Certified bond orders and spin densities of a nine-site piece of the triangular lattice in the Hubbard model

The sites, with one orbital each, lie on a triangular grid:

   1           2
 3   4   5   6   7
       8       9

The 12 nearest-neighbour bonds are 3–4–5–6–7, 1–3, 1–4, 2–6, 2–7, 4–8, 5–8, 6–9 and 7–9. The Hamiltonian is H = −t Σ hᵢⱼ + U Σ nᵢ↑nᵢ↓, where hᵢⱼ = Σσ (c†ᵢσ cⱼσ + h.c.) hops along a bond. Here t = −1 and U = 8, so energies are in units of |t|.

Consider the lowest state of this finite lattice model with nine electrons and total spin S = Sᶻ = 1/2, or the equal mixture if there are several. We bound its expectation values of 12 local operators X, such as h₆₇, Sᶻ₂, n₅↑n₅↓ and S₁·S₃. A bond's order is ⟨hᵢⱼ⟩/2.

Bounds are rounded outwards (lower ones down, upper ones up, after a tiny safety margin that can shift even round values). Ratios and percentages come from the printed numbers.

The one-electron levels are −1.938, −1.502, −1.328, −1, −0.514, 0, 1.030, 2.397 and 2.856, so nine free electrons leave an open shell, with one in the orbital at −0.514. Site by site, the frontier orbital is (0.10, −0.14, 0.10, −0.15, 0.44, 0.49, −0.42, −0.56, −0.14) at −0.514. A Lanczos vector of spin 1/2 over 15,876 determinants shows that the lowest doublet has ⟨H⟩ ≤ −3.0564, against −2.2353 for the best determinant found, a correlation energy of 0.8211. So that doublet's ⟨X⟩ lies between the least and greatest values over all moments that obey its ceiling on ⟨H⟩, make ⟨A†B⟩ a positive semidefinite matrix, and have ⟨A†Z⟩ = 0 for Z = Σnᵢ − 9 and the total Sᶻ − 1/2 and S⁺. They are also invariant under the four permutations of the sites that preserve H. A and B run over 1, cᵢσ, nᵢ, nᵢ↑nᵢ↓, cᵢ↑cᵢ↓ and the spins Sᵢ and the families below, together with adjoints, spin-rotated images and i ↔ j.

level | added | moments | ⟨H⟩ ≥ | room under the ceiling | room/correlation energy | seconds for all X
1 | nᵢ↓cᵢ↑ on the 9 sites | 448 | −4.6314 | 1.5750 | 192% | 3.6
2 | Sᶻᵢcⱼ↑ + S⁻ᵢcⱼ↓ on the 12 bonds | 1088 | −3.4365 | 0.3801 | 46% | 24
3 | Sᶻᵢcₖ↑ + S⁻ᵢcₖ↓ on the 10 pairs i, k two bonds apart | 1944 | −3.2793 | 0.2229 | 27% | 110
4 | stationarity conditions, ⟨[H, A†B]⟩ = 0, true of any eigenstate, for A and B of the form cᵢ↑ or nᵢ↓cᵢ↑ | 2071 | −3.2761 | 0.2197 | 27% | 150

Each end of each interval on ⟨X⟩ has its own verified certificate.

X | free electrons | level 1 | level 2 | level 3 | level 4 | symmetry-averaged trial state
h₁₃ | −1.610 | [−1.87, 0.79] | [−1.43, 0.13] | [−1.334, 0.014] | [−1.170, 0.002] | −0.899
h₁₄ | −0.972 | [−1.34, 0.36] | [−0.99, −0.02] | [−0.857, −0.076] | [−0.827, −0.099] | −0.250
h₂₆ | −0.785 | [−1.32, 0.38] | [−0.97, 0.00] | [−0.863, −0.074] | [−0.827, −0.087] | −0.423
h₂₇ | −1.094 | [−1.35, 0.37] | [−1.05, −0.10] | [−0.938, −0.200] | [−0.897, −0.208] | −0.629
h₆₇ | −0.756 | [−1.75, 0.79] | [−1.13, 0.20] | [−0.937, 0.111] | [−0.927, 0.071] | −0.126
h₆₇ − h₁₃ | 0.854 | [−1.85, 2.02] | [−0.86, 1.37] | [−0.531, 1.262] | [−0.519, 1.109] | 0.773
Sᶻ₂ | 0.009 | [−0.25, 0.36] | [−0.25, 0.36] | [−0.245, 0.350] | [−0.244, 0.349] | 0.259
Sᶻ₆ | 0.119 | [−0.26, 0.51] | [−0.25, 0.47] | [−0.245, 0.416] | [−0.243, 0.410] | −0.138
n₄↑n₄↓ | 0.377 | [−0.01, 0.47] | [−0.01, 0.22] | [0.001, 0.163] | [0.005, 0.137] | 0.047
n₅↑n₅↓ | 0.213 | [−0.01, 0.43] | [−0.001, 0.190] | [0.001, 0.147] | [0.007, 0.124] | 0.028
S₁·S₃ | −0.243 | [−0.76, 0.76] | [−0.74, 0.25] | [−0.731, 0.238] | [−0.717, 0.234] | −0.686
S₆·S₇ | −0.038 | [−0.75, 0.75] | [−0.65, 0.24] | [−0.536, 0.233] | [−0.534, 0.232] | 0.116

Level 2 proves that the interaction lowers ⟨n₅↑n₅↓⟩. No level proves that ⟨h₆₇⟩ > ⟨h₁₃⟩, that the interaction lowers ⟨S₁·S₃⟩ or that the spin density on site 6 is negative, as in the trial state. Subtracting level 4's intervals of h₆₇ and h₁₃ would give [−0.929, 1.241], 1.33 times as wide as bounding the difference itself. Stationarity narrows the intervals by 0.3% for Sᶻ₂ up to 20% for n₅↑n₅↓.

A worse trial state raises the ceiling. At level 3 the interval for h₁₃ then grows like this:

ceiling raised by | room | interval | width/√room
0 | 0.2229 | [−1.334, 0.014] | 2.9
0.2 | 0.4229 | [−1.513, 0.147] | 2.6
0.7 | 0.9229 | [−1.759, 0.444] | 2.3
3 | 3.2229 | [−2.001, 1.444] | 1.9

From the first row to the third, the width goes as the room to the power 0.35.